Consistent marginals for a spin-½ Heisenberg strip with two sites and one square per cell

Each cell n ∈ ℤ has spins aₙ and bₙ of length ½ (ħ = 1), and

H = Σₙ [−aₙ·bₙ − bₙ·aₙ₊₂ + 0.5 aₙ·aₙ₊₁].

Bound the ground-state energy per cell, e, by requiring a cluster's density matrix to look translation invariant.

Gaps and percentages come from the printed, rounded numbers, unless stated otherwise.

On the consecutive sites a₁, b₁, a₂, b₂, a₃, b₃ (written a₁…b₃), sharing each term equally among its copies gives

K = −(1/3) (a₁·b₁ + a₂·b₂ + a₃·b₃) − b₁·a₃ + (1/4) (a₁·a₂ + a₂·a₃),

whose translates add up to H. The sectors of K begin at −0.535 for total spin 0 (5 multiplets), −0.70733 for 1 (9), −0.640 for 2 (5) and −0.375 for 3 (1). So e ≥ −0.7074 (bounds are verified and rounded outwards). Averaged over translations, the true state has the same reduced density matrix (marginal) on a₁…b₂ and a₂…b₃, and minimizing ⟨K⟩ under that condition raises the bound to −0.69561. To see what matters, each row below requires one more operator to have the same mean on all its copies in the cluster. Each was picked for its gain and simplicity, from up to 13 tried at that step.

operator | copies' means in the previous optimal density matrix | e ≥ | part of the full gain so far | lost if only this row is dropped (from unrounded values)
aₙ·bₙ₊₁ | −0.37, −0.24 | −0.7027 | 40% | 85%
bₙ·aₙ₊₁ | −0.313, −0.382 | −0.6994 | 68% | 36%
aₙ·bₙ | 0.245, 0.236, 0.244 | −0.6958 | 98% | 30%

The multipliers of these conditions add terms that cancel between translates. Rounded, they give the certificate

K′ = 0.1 a₁·b₁ − 1.1 a₂·b₂ − b₁·a₃ + 0.25 a₁·a₂ + 0.25 a₂·a₃ − 0.1 a₁·b₂ + 0.1 a₂·b₃ + 0.1 b₁·a₂ − 0.1 b₂·a₃.

The sectors of K′ begin at −0.690 for total spin 0, −0.6959 for 1, −0.631 for 2 and −0.375 for 3. So e ≥ −0.6959. The last row's −0.6958 uses the multipliers before rounding, and the full −0.69561 uses all the conditions, in separate certificates.

Matrix-product states of bond dimension χ give e ≤ −0.653 (χ = 2), −0.662 (χ = 4), −0.666 (χ = 8), −0.667 (χ = 16) and −0.668 (χ = 32). The best product state found has −0.6250, so the correlation energy is about 0.0430. The table's three lower bounds impose no condition, equal means for the terms of H, and equal marginals. The gap from the third to −0.668 is given relative to the correlation energy.

best cluster tried of each length | states | no condition | terms of H | marginals | gap | time
a₁…a₃ | 32 | −0.717 | −0.717 | −0.714 | 107% | 0.05 s
a₁…b₃ | 64 | −0.7074 | −0.703 | −0.69561 | 64% | 0.08 s
a₁…a₄ | 128 | −0.7026 | −0.698 | −0.695 | 63% | 0.09 s
b₁…a₅ | 256 | −0.702 | −0.698 | −0.694 | 60% | 0.08 s
b₁…b₅ | 512 | −0.694 | −0.690 | −0.685 | 40% | 0.2 s
a₁…b₅ | 1024 | −0.690 | −0.684 | −0.681 | 30% | 0.6 s
a₁…a₆ | 2048 | −0.689 | −0.683 | −0.681 | 30% | 7 s

Hence −0.681 ≤ e ≤ −0.668. The lower bound comes from the marginals on a₁…b₅, by a separate certificate that is not printed. On a₁…a₆, operators outside H close 13% of the gap left at −0.683.

uncertified mean | optimum on 6 spins | on 11 | trial state
aₙ·bₙ | 0.245 | 0.245 | 0.242
bₙ·aₙ₊₂ | 0.248 | 0.245 | 0.242
aₙ·aₙ₊₁ | −0.405 | −0.379 | −0.366
aₙ·bₙ₊₁ | −0.325 | −0.306 | −0.278
bₙ·aₙ₊₁ | −0.353 | −0.330 | −0.317

The optimum has entropy 1.60 bits on a₁…b₃ but 1.91 on a₁…b₂, a drop that no translation-invariant state can have. On a₁…a₆ the drop is 0.99 bits.

With coefficient g on O = aₙ·aₙ₊₁, equal marginals within b₁…b₅ and freshly optimized trial states with χ ≤ 16 give:

g | e ≥ | e ≤ | product state | gap | ⟨O⟩ at the optimum | in the trial state
0.25 | −0.590 | −0.578 | −0.562 | 75% | −0.369 | −0.343
0.5 | −0.685 | −0.667 | −0.6250 | 43% | −0.383 | −0.366
0.75 | −0.782 | −0.761 | −0.688 | 29% | −0.395 | −0.379
1 | −0.882 | −0.857 | −0.750 | 23% | −0.405 | −0.388
1.5 | −1.088 | −1.054 | −0.875 | 19% | −0.421 | −0.400